The magnetization curve of the spin-½ Heisenberg Lieb ladder

Each cell n ∈ ℤ has spins aₙ, bₙ, cₙ, dₙ and fₙ of length ½ (ħ = 1), and

H = H₀ − h Sᶻ_total, with H₀ = Σₙ [aₙ·dₙ + dₙ·aₙ₊₁ + cₙ·fₙ + fₙ·cₙ₊₁ + 1.5 (aₙ·bₙ + bₙ·cₙ)].

Bound M, the ground state's Sᶻ per cell, for h ≥ 0.

Bounds on energies, M and h are rounded outwards (lower ones down, upper ones up). Widths come from the printed bounds.

Let e(h) be the ground-state energy per cell. At h = 1.25, the translates of

K = a₂·d₂ + d₁·a₂ + c₁·f₁ + f₁·c₂ + 1.5 a₂·b₂ + 1.5 b₂·c₂ − 1.25 aᶻ₂ − 1.25 bᶻ₂ − 0.55 cᶻ₁ − 0.7 cᶻ₂ − 0.625 dᶻ₁ − 0.625 dᶻ₂ − 1.25 fᶻ₁

add up to H. The lowest sectors of K begin at −3.076 for total Sᶻ = −½ (35 states), −3.6433 for ½ (35), −3.632 for 3/2 (21) and −2.963 for 5/2 (7). So e(1.25) ≥ −3.644.

Below, L ≤ e comes in the same way from clusters of up to ten spins, with the best added operator that cancels between translates. These are separate certificates, which are not printed, and L(1.25) = −3.448 improves on the bound from K. A matrix-product state with ⟨H₀⟩ ≤ ε and magnetization m (both rounded safely) gives e ≤ U = ε − hm, rounded up. Reversing all spins shows that M ≥ 0 for h > 0. A ground state at h is a trial state at h′, so (h′ − h)M ≤ U(h) − L(h′), and the best h′ on each side gives the last column. A cluster certificate proves M = 2.5 for h > 3.001.

h | ε | m | U | L | proved M
0 | −2.7439 | 0.5 | −2.7439 | −2.799 | within ±0.56
0.25 | −2.7439 | 0.5 | −2.8689 | −2.923 | 0.27 to 0.58
0.5 | −2.7439 | 0.5 | −2.9939 | −3.048 | 0.38 to 0.61
0.75 | −2.7439 | 0.5 | −3.1189 | −3.173 | 0.42 to 0.66
1 | −2.7439 | 0.5 | −3.2439 | −3.298 | 0.44 to 0.82
1.25 | −2.4923 | 0.7234 | −3.3965 | −3.448 | 0.47 to 1.01
1.5 | −2.286 | 0.8737 | −3.5965 | −3.654 | 0.59 to 1.11
1.75 | −2.0213 | 1.0362 | −3.8346 | −3.9 | 0.77 to 1.27
2 | −1.592 | 1.2639 | −4.1198 | −4.151 | 0.93 to 1.52
2.25 | −1.1034 | 1.5 | −4.4784 | −4.501 | 1.30 to 1.55
2.5 | −1.1034 | 1.5 | −4.8534 | −4.876 | 1.40 to 1.60
2.75 | −0.4234 | 1.7511 | −5.2389 | −5.253 | 1.47 to 2.05
3 | 1.75001 | 2.5 | −5.74999 | −5.75001 | 1.98 to 2.5
3.25 | 1.75 | 2.5 | −6.375 | −6.375 | 2.5

The trial states stay at m ≈ 1/2 (1/5 of saturation) from h = 0 to 1, but with U − L up to 0.0551 there, M is held only loosely. The trial state at h = 0 has, averaged over n, ⟨aᶻₙ⟩ = −0.253, ⟨bᶻₙ⟩ = 0.279, ⟨cᶻₙ⟩ = −0.253, ⟨dᶻₙ⟩ = 0.364, ⟨fᶻₙ⟩ = 0.364, ⟨aₙ·dₙ⟩ = −0.360, ⟨dₙ·aₙ₊₁⟩ = −0.360, ⟨cₙ·fₙ⟩ = −0.360, ⟨fₙ·cₙ₊₁⟩ = −0.360, ⟨aₙ·bₙ⟩ = −0.434 and ⟨bₙ·cₙ⟩ = −0.434.

The trial states stay at m ≈ 3/2 (3/5 of saturation) from h = 2.25 to 2.5, but with U − L up to 0.0226 there, M is held only loosely. The trial state at h = 2.25 has, averaged over n, ⟨aᶻₙ⟩ = 0.215, ⟨bᶻₙ⟩ = 0.159, ⟨cᶻₙ⟩ = 0.215, ⟨dᶻₙ⟩ = 0.455, ⟨fᶻₙ⟩ = 0.455, ⟨aₙ·dₙ⟩ = 0.0003, ⟨dₙ·aₙ₊₁⟩ = 0.0003, ⟨cₙ·fₙ⟩ = 0.0003, ⟨fₙ·cₙ₊₁⟩ = 0.0003, ⟨aₙ·bₙ⟩ = −0.368 and ⟨bₙ·cₙ⟩ = −0.368.

At h = 0.5, the rows 0 and 1.25 give (−2.799 + 2.9939)/0.5 ≤ M ≤ (−2.9939 + 3.448)/0.75. That interval depends on the cluster (a run of sites in the order a₁, b₁, c₁, d₁, f₁, a₂, …) as follows.

best of up to three clusters of each length, by the sum of both L | L(0) | L(1.25) | M(0.5) | width, as a part of saturation | time
d₁…f₂ | −2.836 | −3.716 | 0.31 to 0.97 | 26% | 0.09 s
c₁…f₂ | −2.826 | −3.588 | 0.33 to 0.80 | 19% | 0.3 s
c₁…a₃ | −2.821 | −3.479 | 0.34 to 0.65 | 12% | 1 s
first table (up to 10 spins) | −2.799 | −3.448 | 0.38 to 0.61 | 9.2% | 5 s

The rounded table can't prove an exactly flat plateau, but it limits how wide one can be. A state of magnetization M has ⟨H₀⟩ ≥ L + hM for every row of the first table. To be a ground state it must lie at or below every trial energy, which is possible only between the fields listed here for chosen values of M.

M | ⟨H₀⟩ ≥ | lowest h | highest h
1/2 | −2.798 | 0 | (−2.4923 + 2.798)/(0.7234 − 0.5) ≤ 1.37
3/2 | −1.126 | (−1.126 + 1.592)/(1.5 − 1.2639) ≥ 1.97 | (−0.4234 + 1.126)/(1.7511 − 1.5) ≤ 2.80